Temple's bound by hand for the lowest S level of charges −1, −2, +7 with masses 4, 1, ∞

Particles 1, 2 and 3 have charges −1, −2, +7 and masses 4, 1, ∞, and move in continuous space. With ħ = 1,
H = p₁²/8 + p₂²/2 − 7/r₁ − 14/r₂ + 2/r₁₂,
where r₁ and r₂ are measured from particle 3.
The S sector has L = 0 and even parity. Its continuum starts at E∞ = −98, the 1s energy of the pair (1, 3). The pair (2, 3) has the same energy. Enclose its lowest level E₁ with a single exponential, relative to the binding energy B = E∞ − E₁.

Bounds are rounded outwards (lower ones down, upper ones up). Gaps and the final percentages come from the printed numbers.

The next level. Removing the positive term 2/r₁₂ lowers the first levels to −196 (1s1s) and −122.5 (1s2s), so, rounding down, E₂ ≥ −122.5. With no level in between, (H − E₁)(H + 122.5) ≥ 0, which is Temple's E₁ ≥ ⟨H⟩ − σ²/(−122.5 − ⟨H⟩) for a state with ⟨H⟩ < −122.5 and variance σ².

An uncorrelated function. Take φ = exp(−27.5r₁ − 13.5r₂), with θᵢ the angle at particle i:
Hφ/φ ≈ −185.6563 − 0.125/r₁ − 0.5/r₂ + 2/r₁₂.
Here ⟨1/r₁⟩ = 27.5, ⟨1/r₂⟩ = 13.5 and ⟨1/r₁₂⟩ ≈ 11.0547, so ⟨H⟩ ≈ −185.6563 − 3.4375 − 6.7500 + 22.1094 = −173.7344, which rounds up to −173.734. Also ⟨1/r₁₂²⟩ ≈ 213.455, ⟨1/r₁²⟩ = 1512.5, ⟨1/(r₁r₁₂)⟩ ≈ 331.000, ⟨1/r₂²⟩ = 364.5 and ⟨1/(r₂r₁₂)⟩ ≈ 204.232. The covariances of 1/r₁, 1/r₂ and 1/r₁₂ are
[756, 0, 27.0; 0, 182, 55.0; 27.0, 55.0, 91.2].
Weighted by the coefficients in Hφ/φ, the diagonal gives 12 + 46 + 365 and the cross terms −124, so σ² ≈ 299. Subtracting 299/51.234 gives −179.57 ≤ E₁ ≤ −173.734.

A correlated function. Take φ = exp(−28r₁ − 14r₂ + 1.2r₁₂):
Hφ/φ = −196.9 + 0.5/r₁₂ + 8.4 cos θ₁ + 16.8 cos θ₂.
Here ⟨1/r₁₂⟩ ≈ 10.4602, ⟨cos θ₁⟩ ≈ 0.416437 and ⟨cos θ₂⟩ ≈ 0.832873, so ⟨H⟩ ≈ −196.90000 + 5.23010 + 3.49807 + 13.99227 = −174.17956, which rounds up to −174.179. The covariances of 1/r₁₂, cos θ₁ and cos θ₂ are
[80.2, −0.521, −1.04; −0.521, 0.276, −0.0372; −1.04, −0.0372, 0.0835].
Weighted by the coefficients in Hφ/φ, the diagonal gives 20.05 + 19.47 + 23.57 and the cross terms −32.35, so σ² ≈ 30.7. Subtracting 30.7/51.679 gives −174.774 ≤ E₁ ≤ −174.179.

For scale, a separate calculation with 91 Hylleraas terms gives −174.29315 ≤ E₁ ≤ −174.29300, whose upper end gives B ≈ 76.3. These are several choices of exp(−αr₁ − βr₂ + γr₁₂), some tuned on a coarse grid:
choice | α, β, γ | E₁ ≤ | σ² | E₁ ≥ | gap/B
hydrogenic | 28, 14, 0 | −173.185 | 387.7 | −180.84 | 0.10
tuned for ⟨H⟩ at γ = 0 | 27, 13, 0 | −173.974 | 324.5 | −180.28 | 0.083
tuned for Temple at γ = 0 | 27.5, 13.5, 0 | −173.734 | 299 | −179.57 | 0.076
tuned for ⟨H⟩ | 27.5, 13.5, 0.9 | −174.234 | 61.9 | −175.431 | 0.016
tuned for Temple | 28, 14, 1.2 | −174.179 | 30.7 | −174.774 | 0.0078
exact cusps | 28, 14, 1.6 | −174.108 | 56.8 | −175.209 | 0.014

One more term, ψ = (1 + t f) exp(−28r₁ − 14r₂ + 1.2r₁₂), with t chosen for the lower bound:
f | t | E₁ ≤ | σ² | E₁ ≥ | gap/B
r₁₂² | −0.92 | −174.114 | 30.54 | −174.706 | 0.0078
r₁r₂ cos θ₃ | 4 | −174.223 | 17.64 | −174.565 | 0.0045
(r₁ − r₂)² | 0.39 | −174.1927 | 29.3 | −174.760 | 0.0074
r₂² | 1.4 | −174.195 | 28.04 | −174.738 | 0.0071
The table leaves out f = r₁₂, r₁r₂, r₁, r₂ and (r₁₂ − r₂), each of which removes under 3% of the lower bound's error. For f = r₁r₂ cos θ₃, in Lehmann's form, E₁ ≥ −122.5 + ‖(H + 122.5)ψ‖²/⟨ψ|H + 122.5|ψ⟩ ≈ −122.5 − (2701.5 − 5.6490t + 0.52107t²)/(51.680 − 0.0044644t − 0.0030059t²), which at t = 4 is at least −174.565.

Measured from −174.29300, that function's upper bound is 0.092% of B higher and its lower bound 0.36% lower, against 28% without repulsion.